Adding strictly correlated electrons to 8 sites of a triangular lattice

A finite lattice model has any number of electrons, at most two per site. Along two unit vectors at 60°, the sites are A (1,0), B (0,1), C (1,1), D (0,2), E (4,0), F (5,0), G (4,1), H (3,2):

   A     E F
  B C     G
   D     H

The gate-screened pair energy 100(1/r − 1/√(r² + 36)) is rounded to w = 84, 42, 34, 23, 18, 14, 13, 11, 9, 9 at squared distances r² = 1, 3, 4, 7, 9, 12, 13, 16, 19, 21. A pair on one site has w = 250. For 0 ≤ x ≤ 1 the mean occupations are ρ = A 0.2 + x, B 0.3 + x, C 0.7, D 0.6, E 0.6, F x, G 0.4, H 0.6. A plan is a mixture of configurations (lists of occupied sites) with these means, and V(x) is the least mean repulsion of any plan.

The pair energies are
    A   B   C   D   E   F   G   H
A 250  84  84  42  18  11  13  14
B     250  84  84  13   9  11  13
C         250  84  23  13  18  23
D             250  14   9  13  18
E                 250  84  84  42
F                     250  84  34
G                         250  84
H                             250

Lower bounds. For a potential u on the sites, let c be the least of repulsion minus summed u over the 6561 configurations. Averaging over a plan gives V(x) ≥ c + Σ u_i ρ_i(x), a line of slope u_A + u_B + u_F. Each u below is optimal at the stated x, and a configuration that attains c is in brackets.
1. At x = 0, u = (78, 110, 130, 112, 120, 98, 114, 79) has c = 148 − 389 = −241 (ADEH) and Σuρ = 371.8 + 286x, so V ≥ 130.8 + 286x.
2. At x = 1, u = (420, 453, 311, 250, 193, 167, 180, 143) has c = 908 − 2046 = −1138 (AABDEFH) and Σuρ = 861.2 + 1040x, so V ≥ −276.8 + 1040x.
3. Lines 1 and 2 cross at x ≈ 0.54, where u = (205, 240, 257, 203, 174, 147, 158, 124) has c = 369 − 973 = −604 (ABCFH) and Σuρ = 656.7 + 592x, so V ≥ 52.7 + 592x.
4. Lines 1 and 3 cross at x ≈ 0.26, where u = (156, 192, 206, 192, 135, 113, 124, 89) has c = 318 − 742 = −424 (ABDFH) and Σuρ = 532.2 + 461x, so V ≥ 108.2 + 461x.
5. Lines 2 and 3 cross at x ≈ 0.74, where u = (241, 400, 296, 237, 179, 153, 166, 129) has c = 656 − 1506 = −850 (ABCDEF) and Σuρ = 768.8 + 794x, so V ≥ −81.2 + 794x.
6. Lines 1 and 4 cross at x ≈ 0.13, where u = (139, 175, 192, 178, 121, 99, 115, 80) has c = 254 − 624 = −370 (ACDG) and Σuρ = 488.1 + 413x, so V ≥ 118.1 + 413x.
7. Lines 3 and 4 cross at x ≈ 0.42, where u = (194, 232, 246, 195, 163, 140, 151, 116) has c = 369 − 928 = −559 (ABCFH) and Σuρ = 625.4 + 566x, so V ≥ 66.4 + 566x.
8. Lines 3 and 5 cross at x ≈ 0.66, where u = (241, 276, 293, 237, 176, 150, 163, 126) has c = 656 − 1373 = −717 (ABCDEF) and Σuρ = 724.7 + 667x, so V ≥ 7.7 + 667x.
9. Lines 2 and 5 cross at x ≈ 0.80, where u = (281, 439, 297, 237, 180, 154, 167, 130) has c = 691 − 1623 = −932 (ABBEFH) and Σuρ = 790.8 + 874x, so V ≥ −141.2 + 874x.
10. Lines 4 and 6 cross at x ≈ 0.21, where u = (153, 189, 206, 192, 135, 113, 124, 89) has c = 265 − 686 = −421 (ACDE) and Σuρ = 530.7 + 455x, so V ≥ 109.7 + 455x.
11. Lines 4 and 7 cross at x ≈ 0.40, where u = (157, 193, 207, 193, 136, 113, 125, 90) has c = 376 − 804 = −428 (ABDEG) and Σuρ = 535.6 + 463x, so V ≥ 107.6 + 463x.
12. Lines 3 and 7 cross at x ≈ 0.53, where u = (198, 233, 250, 196, 167, 140, 151, 117) has c = 369 − 938 = −569 (ABCFH) and Σuρ = 632.9 + 571x, so V ≥ 63.9 + 571x.
13. Lines 2 and 9 cross at x ≈ 0.82, where u = (410, 439, 297, 237, 180, 154, 167, 130) has c = 719 − 1780 = −1061 (AABDFH) and Σuρ = 816.6 + 1003x, so V ≥ −244.4 + 1003x.
14. Lines 2 and 13 cross at x ≈ 0.88, where u = (419, 448, 306, 246, 189, 163, 176, 139) has c = 908 − 2023 = −1115 (AABDEFH) and Σuρ = 847.2 + 1030x, so V ≥ −267.8 + 1030x.

Upper bounds. At both ends, and wherever the highest line changes, a plan attains it:
x = 0: 0.4 CDG + 0.2 ADEH + 0.2 BCEH + 0.1 BEH + 0.1 CEH costs 0.4·115 + 0.2·148 + 0.2·198 + 0.1·68 + 0.1·88 = 130.8.
Lines 1 and 6, x = 12.7/127 = 0.1: 0.3 ADEH + 0.3 CDG + 0.2 BCEH + 0.1 BCEG + 0.1 BCFH costs 0.3·148 + 0.3·115 + 0.2·198 + 0.1·233 + 0.1·176 = 159.4.
Lines 6 and 10, x = 8.4/42 = 0.2: 0.2 ACDG + 0.2 ADEH + 0.2 BCEH + 0.2 BCFH + 0.1 BDEG + 0.1 CDEG costs 0.2·254 + 0.2·148 + 0.2·198 + 0.2·176 + 0.1·219 + 0.1·236 = 200.7.
Lines 10 and 4, x = 1.5/6 = 0.25: 0.2 BCEH + 0.15 ACDFH + 0.15 ACDG + 0.15 ADEH + 0.15 BDEG + 0.1 BCEG + 0.1 BCFH costs 0.2·198 + 0.15·332 + 0.15·254 + 0.15·148 + 0.15·219 + 0.1·233 + 0.1·176 = 223.45.
Lines 4 and 11, x = 0.6/2 = 0.3: 0.2 ACDFH + 0.2 BCEG + 0.2 BCEH + 0.1 ABDFH + 0.1 ACDG + 0.1 ADEH + 0.1 BDEG costs 0.2·332 + 0.2·233 + 0.2·198 + 0.1·318 + 0.1·254 + 0.1·148 + 0.1·219 = 246.5.
Lines 11 and 7, x = 41.2/103 = 0.4: 0.3 ACDFH + 0.2 ABDEG + 0.2 BCEG + 0.2 BCEH + 0.1 ABDFH costs 0.3·332 + 0.2·376 + 0.2·233 + 0.2·198 + 0.1·318 = 292.8.
Lines 7 and 12, x = 2.5/5 = 0.5: 0.3 ABDEG + 0.2 ABCFH + 0.2 ACDFH + 0.1 BCDEG + 0.1 BCEFH + 0.1 BCEH costs 0.3·376 + 0.2·369 + 0.2·332 + 0.1·428 + 0.1·338 + 0.1·198 = 349.4.
Lines 12 and 3, x = 11.2/21 = 8/15: 4/15 ABCFH + 7/30 ABDEG + 2/15 ACDFH + 2/15 BCDEG + 2/15 BCEFH + 1/15 ABDEH + 1/30 ACDEG costs (4/15)·369 + (7/30)·376 + (2/15)·332 + (2/15)·428 + (2/15)·338 + (1/15)·342 + (1/30)·393 = 11053/30.
Lines 3 and 8, x = 45/75 = 0.6: 0.4 ABCFH + 0.2 ABDEFH + 0.2 BCDEG + 0.1 ABDEG + 0.1 ACDEG costs 0.4·369 + 0.2·489 + 0.2·428 + 0.1·376 + 0.1·393 = 407.9.
Lines 8 and 5, x = 88.9/127 = 0.7: 0.3 ABDEFH + 0.2 ABCEG + 0.2 ABCFH + 0.1 ABCDFG + 0.1 ABCDFH + 0.1 BCDEG costs 0.3·489 + 0.2·432 + 0.2·369 + 0.1·643 + 0.1·606 + 0.1·428 = 474.6.
Lines 5 and 9, x = 60/80 = 0.75: 0.3 ABDEFH + 0.25 ABCEG + 0.15 ABCDFG + 0.15 ABCDFH + 0.1 ABCFH + 0.05 BBCEFH costs 0.3·489 + 0.25·432 + 0.15·643 + 0.15·606 + 0.1·369 + 0.05·707 = 514.3.
Lines 9 and 13, x = 103.2/129 = 0.8: 0.2 ABCDFG + 0.2 ABCDFH + 0.2 ABCEG + 0.2 ABDEFH + 0.1 ABBEFH + 0.1 ABCEFH costs 0.2·643 + 0.2·606 + 0.2·432 + 0.2·489 + 0.1·691 + 0.1·549 = 558.
Lines 13 and 14, x = 23.4/27 = 13/15: 4/15 ABCDFG + 7/30 ABCEFH + 1/6 ABBEFH + 2/15 ABCDEG + 1/15 AABDFH + 1/15 ABCDFH + 1/15 ABDEFH costs (4/15)·643 + (7/30)·549 + (1/6)·691 + (2/15)·669 + (1/15)·719 + (1/15)·606 + (1/15)·489 = 9373/15.
Lines 14 and 2, x = 9/10 = 0.9: 0.3 ABCDFG + 0.2 ABBEFH + 0.2 ABCEFH + 0.1 AABDEFH + 0.1 ABCDEG + 0.1 ABCDFH costs 0.3·643 + 0.2·691 + 0.2·549 + 0.1·908 + 0.1·669 + 0.1·606 = 659.2.
x = 1: 0.4 ABCDFG + 0.2 AABDEFH + 0.2 ABBCEFH + 0.1 ABBEFH + 0.1 ABCEFH costs 0.4·643 + 0.2·908 + 0.2·1002 + 0.1·691 + 0.1·549 = 763.2.
Mixing neighbouring plans attains it in between, so V is exact throughout. Its greatest sag below its end-to-end chord is 102.34, and relative to that the largest gap was 85% with 2 lines, 22% with 3, 14% with 4, 4.6% with 5 to 7, 3.5% with 8, 2.1% with 9 to 12 and 0.24% with 13.

At a kink two potentials are optimal, so their difference stops a combination of counts n from fluctuating:
x | slope | in every optimal plan
0.1 | 286 → 413 | 66n(D) + 65n(B) + 62n(C) + 61n(A) + n(EFGH) = 129, and also n(AC) = 1
0.2 | 413 → 455 | 14n(ABCDEF) + 9n(GH) = 51
0.25 | 455 → 461 | n(AB) = 1
0.3 | 461 → 463 | n(ABCDEGH) = 4
0.4 | 463 → 566 | 39n(BC) + 37n(A) + 27n(EF) + 26n(GH) + 2n(D) = 131, and also n(EF) = 1
0.5 | 566 → 571 | 4n(ACE) + n(BDH) = 10
8/15 | 571 → 592 | n(ABCDEFGH) = 5
0.6 | 592 → 667 | 36n(ABC) + 34n(D) + 5n(G) + 3n(F) + 2n(EH) = 113, and also n(FG) = 1
0.7 | 667 → 794 | 124n(B) + 3n(CEFGH) = 133
0.75 | 794 → 874 | 40n(A) + 39n(B) + n(CEFGH) = 82, and also n(AB) = 2
0.8 | 874 → 1003 | n(A) = 1
13/15 | 1003 → 1030 | n(ABCDEFGH) = 6
0.9 | 1030 → 1040 | 5n(BC) + 4n(DEFGH) + n(A) = 23, and also n(ABC) = 3
For any bias b between 874 and 1003, V(x) − bx is least at x = 0.8. Of the slope's overall rise of 754, the kinks where the total number is sharp carry 42 at x = 0.2 (four electrons), 21 at x = 8/15 (five electrons) and 27 at x = 13/15 (six electrons).